Cutting a C₁₂H₁₂ hydrocarbon with one hexagon into fragments: lower bounds in the Hubbard model

The molecule is C₁₂H₁₂, with the SMILES C=CC=C(C=C)c1ccccc1. Its 12 carbons, numbered in that order, have one π orbital each, and the 12 bonds are 1–2–3–4–5–6, 7–8–9–10–11–12, 4–7 and 7–12. The Hamiltonian is H = −t Σ hᵢⱼ + U Σ nᵢ↑nᵢ↓, where hᵢⱼ = Σσ (c†ᵢσ cⱼσ + h.c.) hops along a bond. Here t = 1 and U = 8, so energies are in units of t.

We bound E₀, the lowest energy of this finite lattice model with 12 π electrons, using interacting pieces of at most six atoms.

Bounds are rounded outwards (lower ones down, upper ones up). Gaps and percentages come from the printed numbers.

From above, the best determinant found, which breaks spin symmetry with |n↑ − n↓| up to 0.97, gives −2.946 and a Lanczos vector of spin 0 over 853,776 determinants gives E₀ ≤ −3.987, with a hopping energy of −7.60. For a lower bound, put xᵢ = nᵢ − 1 and qᵢ = xᵢ²/2. Since Σxᵢ = 0, the on-site terms equal 8Σqᵢ. If H is cut into pieces, E₀ is at least the sum of their lowest eigenvalues, each taken over all electron numbers N and spins S (Anderson's bound).

Start with the stars (an atom and its neighbours). A piece that lies inside a larger one is dropped. Each term is shared equally among those of the 10 pieces that contain it. Like pieces share a row.

piece | how many | N, S | energy ≥
−h₁₂ − (1/2)h₂₃ + 8q₁ + 4q₂ + (8/3)q₃ | 1 | 3, 1/2 | −0.6995
−(1/2)(h₂₃ + h₃₄) + 4q₂ + (8/3)q₃ + 2q₄ | 1 | 3, 1/2 | −0.4887
−(1/2)(h₃₄ + h₄₅ + h₄₇) + (8/3)q₃ + 2(q₄ + q₇) + 4q₅ | 1 | 4, 1 | −0.7138
−(1/2)h₄₅ − h₅₆ + 2q₄ + 4q₅ + 8q₆ | 1 | 3, 1/2 | −0.7116
−(1/2)(h₄₇ + h₇₈ + h₇,₁₂) + 2(q₄ + q₇) + (8/3)(q₈ + q₁₂) | 1 | 4, 1 | −0.7546
−(1/2)(h₇₈ + h₈₉) + 2q₇ + (8/3)(q₈ + q₉) | 2 | 3, 1/2 | −0.5282
−(1/2)(h₈₉ + h₉,₁₀) + (8/3)(q₈ + q₉ + q₁₀) | 3 | 3, 1/2 | −0.4988

So E₀ ≥ −0.6995 − 0.4887 − 0.7138 − 0.7116 − 0.7546 − 2×0.5282 − 3×0.4988 = −5.9210. The pieces' ground states disagree: ⟨h₃₄⟩ is 0.84 in {3, 4, 5, 7} but 1.10 in {2, 3, 4} (the symmetry-averaged trial state has 0.73), and ⟨q₄⟩ is 0.020 in {4, 5, 6} but 0.102 in {3, 4, 5, 7} (the trial state has 0.047). Moving a little of a term to the piece where it contributes the higher energy raises the sum.

The next table tunes the shares, then adds a free-electron piece that spans the whole graph (its minimum is −Σ|one-electron levels|), and then lets overlapping pieces trade terms Sᵢ·Sⱼ, xᵢxⱼ and longer hops that cancel in the sum. A linking piece is a bond that those rings miss, with its neighbours if that makes at most six.

pieces | how many | atoms in each | equal | tuned | free piece | trades | gap/hopping energy | seconds
bonds | 12 | 2 | −10.171 | −9.942 | −9.446 | −9.446 | 72% | 2.1
stars | 10 | 3–4 | −5.921 | −4.753 | −4.753 | −4.667 | 8.9% | 3.8
connected triples | 14 | 3 | −6.307 | −5.215 | −5.215 | −5.160 | 15% | 3.7
hexagons with linking pieces | 5 | 4–6 | −5.169 | −4.236 | −4.236 | −4.163 | 2.3% | 28
connected sets of four | 19 | 4 | −6.268 | −4.506 | −4.506 | −4.396 | 5.4% | 12
bonds with all their neighbours | 10 | 4–6 | −5.748 | −4.376 | −4.376 | −4.293 | 4.0% | 19

For the hexagons with linking pieces, the three steps remove 79%, 0% and 6% of the equal shares' gap.

Here is a whole certificate on the hexagons with linking pieces, with the shares from the column “tuned” rounded. One piece is left with no terms. A piece's slack is its mean in the trial state less its bound.

piece | copies | N, S | energy ≥ | slack
−(h₁₂ + h₂₃) − 0.4h₃₄ + 8(q₁ + q₂) + 6.8q₃ − 0.2q₄ | 1 | 4, 0 | −0.885 | 0.034
−0.3h₃₄ − 0.8h₄₅ − 0.2h₄₇ − h₅₆ + 0.6q₃ + 3.6q₄ + 8(q₅ + q₆) | 1 | 5, 1/2 | −0.844 | 0.040
−0.3h₃₄ − 0.2h₄₅ − 0.8h₄₇ − 0.5(h₇₈ + h₇,₁₂) + 0.6(q₃ + q₈ + q₁₂) + 4.6q₄ + 8.4q₇ | 1 | 6, 0 | −0.724 | 0.142
−0.5(h₇₈ + h₇,₁₂) − (h₈₉ + h₉,₁₀ + h₁₀,₁₁ + h₁₁,₁₂) − 0.4q₇ + 7.4(q₈ + q₁₂) + 8(q₉ + q₁₀ + q₁₁) | 1 | 6, 0 | −1.792 | 0.041

So E₀ ≥ −0.885 − 0.844 − 0.724 − 1.792 = −4.245. The slacks add up to 0.257, which is this certificate's gap up to rounding, and 55% of that lies in the piece on {3, 4, 5, 7, 8, 12}. The best entry in the table of all the cuts gives −4.163 ≤ E₀ ≤ −3.987.